Frustrating spins 1 on a gyroelongated square pyramid

All 9 sites have spin s = 1. H = Σ J Sᵢ·Sⱼ over 20 bonds:
J = 4 on 1–5, 1–6, 2–6, 2–7, 3–7, 3–8, 4–5, 4–8
J = 3 on 1–9, 2–9, 3–9, 4–9
J = x on 1–2, 1–4, 2–3, 3–4, 5–6, 5–8, 6–7, 7–8
As x rises from 0, bound the first point x* at which the ground state's total spin changes.

Bounds are rounded outwards (lower ones down, upper ones up), and the intercepts and slopes of the states' lines are rounded up. Percentages come from the printed bounds.

Write H = A + xB. For x ≤ 0, Lieb–Mattis applies to the sublattices {1,2,3,4} and {5…9}, of spins 4×1 = 4 and 5×1 = 5, so S = 1. Let E be the lowest energy with S = 1, and F that of the other 9 sectors. Certified diagonalization (0.3 s) gives, at x = 0:
S | multiplets | energy ≥ | slope ⟨B⟩ ≤
0 | 232 | −50.709 | 4.826
1 | 603 | −57.016 | 7.094
2 | 750 | −52.243 | 7.193
3 | 672 | −45.140 | 7.329
4 | 468 | −35.771 | 7.487
The 5 sectors left out have energy ≥ −24.201.

Split B into solvable pieces, with S(…) summing spins:
  S(1,3)·S(2,4) ≥ −2×(2 + 1) = −6
  S(5,7)·S(6,8) ≥ −2×(2 + 1) = −6
So B ≥ −6 − 6 = −12. By Weyl, F ≥ −52.243 − 12x while E's state at x = 0 gives E ≤ −57.015 + 7.094x, so x* ≥ 4.772/19.094 ≥ 0.249.

E and F are concave, so they lie above their chords and below their states' lines ⟨A⟩ + x⟨B⟩. The spin holds while one of E's lines is under F's chords, and has changed once one of F's lines is under E's chords. A coarse scan first finds the spin changed at x = 3, so start there.
x = 3: E ≥ −41.328 with line −41.399 + 0.024x, and F ≥ −41.862 (S = 0) with line −21.777 − 6.694x.
  −57.015 + 7.094x minus F's chord is −4.772 at 0 and 6.129 at 3, so x* ≥ 3×4.772/10.901 ≥ 1.31.
  −21.777 − 6.694x minus E's chord is 35.239 at 0 and −0.531 at 3, so x* ≤ 3×35.239/35.77 ≤ 2.96.
x = 2: E ≥ −44.302 with line −54.287 + 4.994x, and F ≥ −42.777 (S = 0) with line −47.76 + 2.492x.
  [0, 2] is safe: at worst, at 2, −44.299 < −42.777.
  −54.287 + 4.994x minus F's chord is −1.522 at 2 and 2.557 at 3, so x* ≥ 2 + 1×1.522/4.079 ≥ 2.37.
  −21.777 − 6.694x minus E's chord is 9.137 at 2 and −0.531 at 3, so x* ≤ 2 + 1×9.137/9.668 ≤ 2.95.
x = 2.5: E ≥ −42.204 with line −50.22 + 3.207x, and F ≥ −41.865 (S = 0) with line −44.605 + 1.097x.
  [2, 2.5] is safe: at worst, at 2.5, −42.202 < −41.865.
  −50.22 + 3.207x minus F's chord is −0.3375 at 2.5 and 1.263 at 3, so x* ≥ 2.5 + 0.5×0.3375/1.6005 ≥ 2.60.
  −21.777 − 6.694x minus E's chord is 3.692 at 2.5 and −0.531 at 3, so x* ≤ 2.5 + 0.5×3.692/4.223 ≤ 2.94.
x = 2.8: E ≥ −41.486 with line −45.662 + 1.492x, and F ≥ −41.681 (S = 0) with line −41.982 + 0.108x.
  −50.22 + 3.207x minus F's chord is −0.3375 at 2.5 and 0.4406 at 2.8, so x* ≥ 2.5 + 0.3×0.3375/0.7781 ≥ 2.630.
  −41.982 + 0.108x minus E's chord is 0.492 at 2.5 and −0.1936 at 2.8, so x* ≤ 2.5 + 0.3×0.492/0.6856 ≤ 2.716.
x = 2.65: E ≥ −41.7801 with line −48.1785 + 2.4146x, and F ≥ −41.7357 (S = 0) with line −43.3682 + 0.6161x.
  [2.5, 2.65] is safe: at worst, at 2.65, −41.779 < −41.736.
  −48.1785 + 2.4146x minus F's chord is −0.04411 at 2.65 and 0.26338 at 2.8, so x* ≥ 2.65 + 0.15×0.04411/0.30749 ≥ 2.671.
  −43.3682 + 0.6161x minus E's chord is 0.044565 at 2.65 and −0.15712 at 2.8, so x* ≤ 2.65 + 0.15×0.044565/0.201685 ≤ 2.684.
x = 2.69: E ≥ −41.6882 with line −47.5548 + 2.181x, and F ≥ −41.7136 (S = 0) with line −43.0148 + 0.4838x.
  −47.5548 + 2.181x minus F's chord is −0.03945 at 2.65 and 0.02569 at 2.69, so x* ≥ 2.65 + 0.04×0.03945/0.06514 ≥ 2.6742.
  −43.0148 + 0.4838x minus E's chord is 0.04737 at 2.65 and −0.025178 at 2.69, so x* ≤ 2.65 + 0.04×0.04737/0.072548 ≤ 2.6762.

So 2.6742 ≤ x* ≤ 2.6762. The width is 0.075% of the lower end, and Weyl's bound reached 9.3% of that end. To first order in x, S = 0 would cross at (−50.709 + 57.016)/(7.094 − 4.826) ≈ 2.78. Classical spins start to cant near 1.82. Further diagonalization finds a ground state with S = 0 at x = 2.69, 3 and 4.5; S = 1 at x = 6, 9, 15 and 30.